Glauber dynamics of a lattice gas on the tetragonal lattice

Every site of the tetragonal lattice (each site has 4 in-plane bonds and 2 interlayer bonds) has a particle (●) or none (○). A configuration's weight has a factor 3/2 per in-plane bond with both ends occupied, 1/4 per interlayer bond with both ends occupied and 3/2 per particle. At rate 1 each site is redrawn given the rest. Bound the generator's least nonzero decay rate Δ, for all large periodic systems whose sides are multiples of 6 cells.

All bounds and ranges are rounded outwards (lower limits down, upper ones up). The percentage width comes from the printed bounds.

Dobrushin's bound. A one-site difference between two coupled copies heals at rate 1. It spreads to a neighbour no faster than its influence, the total variation by which it changes that neighbour's law. So Δ ≥ 1 − Σ influence. Throughout, outside neighbours are treated as independent, even if shared or adjacent, which only adds cases. A site's law, as one neighbour (the partner) changes, with one row for each value of its odds:
other neighbours | odds ●:○ without the partner | P(●) if the partner is ●, ○ | influence (decimals rounded up)
in-plane bond (largest only):
in-plane ●●●, interlayer ●● | 81:256 | 243/755, 81/337 | 0.0815
in-plane ●●●, interlayer ●○ | 81:64 | 243/371, 81/145 | 0.0964
in-plane ●●○, interlayer ●● | 27:128 | 81/337, 27/155 | 0.0662
in-plane ●●○, interlayer ●○ | 27:32 | 81/145, 27/59 | 864/8555
in-plane ●○○, interlayer ●○ | 9:16 | 27/59, 9/25 | 144/1475
in-plane ●○○, interlayer ○○ | 9:4 | 27/35, 9/13 | 36/455
in-plane ○○○, interlayer ●○ | 3:8 | 9/25, 3/11 | 24/275
in-plane ○○○, interlayer ○○ | 3:2 | 9/13, 3/5 | 6/65
interlayer bond (largest only):
in-plane ●●●●, interlayer ● | 243:128 | 243/755, 243/371 | 0.3332
in-plane ●●●○, interlayer ● | 81:64 | 81/337, 81/145 | 0.3183
in-plane ●●●○, interlayer ○ | 81:16 | 81/145, 81/97 | 0.2765
in-plane ●●○○, interlayer ● | 27:32 | 27/155, 27/59 | 2592/9145
in-plane ●●○○, interlayer ○ | 27:8 | 27/59, 27/35 | 648/2065
in-plane ●○○○, interlayer ● | 9:16 | 9/73, 9/25 | 432/1825
in-plane ●○○○, interlayer ○ | 9:4 | 9/25, 9/13 | 108/325
in-plane ○○○○, interlayer ○ | 3:2 | 3/11, 3/5 | 18/55
With the largest influences rounded up, 1 − (4·0.101 + 2·0.3332) is about −0.070, so it fails.

Pairs. Minus the generator is a sum H of projectors hₓ = 1 − (conditional average over site x), which commute unless adjacent, so H² ≥ H + Σ{h,h′} over bonds. Also {h,h′} ≥ −c(h + h′), with c the two sites' maximal correlation given the rest. The largest distinct values:
bond | their odds without each other | joint weights | c²
in-plane | 27:32, 27:32 | [[2187,1728], [1728,2048]] | 1492992²/(3915·3776·3915·3776) = 0.0102
interlayer | 243:128, 243:128 | [[59049,124416], [124416,65536]] | 0.111
So the largest c on each bond equals the largest influence, and this gains nothing on Dobrushin.

The coefficient of h may depend on the other sites, which h leaves alone. An exact check shows {h,h′} + ah + a′h′ ≥ 0 with these a, listed by the site's odds without its partner, for partner ●, ○:
interlayer bond: 243:128 → 0.306, 0.371; 243:32 → 0.203, 0.379; 81:64 → 0.346, 0.305; 81:16 → 0.254, 0.356; 27:32 → 0.36, 0.259; 27:8 → 0.306, 0.331; 9:16 → 0.379, 0.21; 9:4 → 0.353, 0.309; 3:8 → 0.397, 0.163; 3:2 → 0.421, 0.273
in-plane bond: 81:256 → 0.086, 0.08; 81:64 → 0.096, 0.1; 81:16 → 0.05, 0.053; 27:128 → 0.062, 0.071; 27:32 → 0.099, 0.104; 27:8 → 0.064, 0.068; 9:64 → 0.047, 0.055; 9:16 → 0.092, 0.104; 9:4 → 0.079, 0.084; 3:32 → 0.035, 0.041; 3:8 → 0.082, 0.093; 3:2 → 0.087, 0.102
Over its bonds, a site's a add up, for example, to 2·0.346 + 0.08 + 3·0.062 = 0.958 amid in-plane ●●●○, interlayer ●●; 0.305 + 0.254 + 0.1 + 3·0.099 = 0.956 amid in-plane ●●●○, interlayer ●○; 2·0.36 + 2·0.071 + 2·0.047 = 0.956 amid in-plane ●●○○, interlayer ●●; 0.259 + 0.306 + 2·0.104 + 2·0.092 = 0.957 amid in-plane ●●○○, interlayer ●○; 2·0.331 + 2·0.068 + 2·0.079 = 0.956 amid in-plane ●●○○, interlayer ○○; 0.21 + 0.353 + 3·0.104 + 0.082 = 0.957 amid in-plane ●○○○, interlayer ●○; 2·0.309 + 3·0.084 + 0.087 = 0.957 amid in-plane ●○○○, interlayer ○○. The largest possible sum is 0.958, so Δ ≥ 0.042.

Clusters. A semidefinite program shares the products in H² among the bonds and the connected sets of k sites, so that each set's Σb{h,h′} + Σah is ≥ 0 for every boundary. Then Δ ≥ 1 − Σa, summed over the sets that contain a site.
k | shapes | boundary cases | Δ ≥ (each a constant) | Δ ≥ (each a depends on the neighbours) | unknowns in the latter | seconds
2 | 2 | 133 | fails (≈ −0.070) | 0.0461 | 44 | 0.09
3 | 3 | 2070 | fails (≈ −0.014) | 0.0667 | 213 | 6
Without the positive products of non-neighbours, k = 3 gives 0.0607.

Upper bound. Δ ≤ ⟨H²⟩/⟨H⟩ for any test function. Take Σεₓuₓ, with u = 1, 0 on ●, ○ and ε changing sign across interlayer bonds only. With dₓ = hₓuₓ, the ratio is 1 + 2Σ_bonds Re(ε*ε′)⟨dd′⟩/Σ_sites |ε|²⟨d²⟩. Each average lies between its extremes over all boundary conditions of a surrounding patch:
patch | ⟨d²⟩ | ⟨dd′⟩ in-plane | ⟨dd′⟩ interlayer | Δ ≤
12 sites (0.05 s) | 0.13 to 0.212 | −0.0184 to −0.0073 | 0.0363 to 0.063 | 0.520
14 sites (0.06 s) | 0.132 to 0.209 | −0.0183 to −0.0075 | 0.0366 to 0.0628 | 0.507
20 sites (1 s) | 0.142 to 0.203 | −0.0176 to −0.0083 | 0.0381 to 0.0618 | 0.462
Per cell, the last is 1 + (−4·0.0083 − 2·0.0381)/(0.203). So 0.0667 ≤ Δ ≤ 0.462, a width of 86% of the upper bound.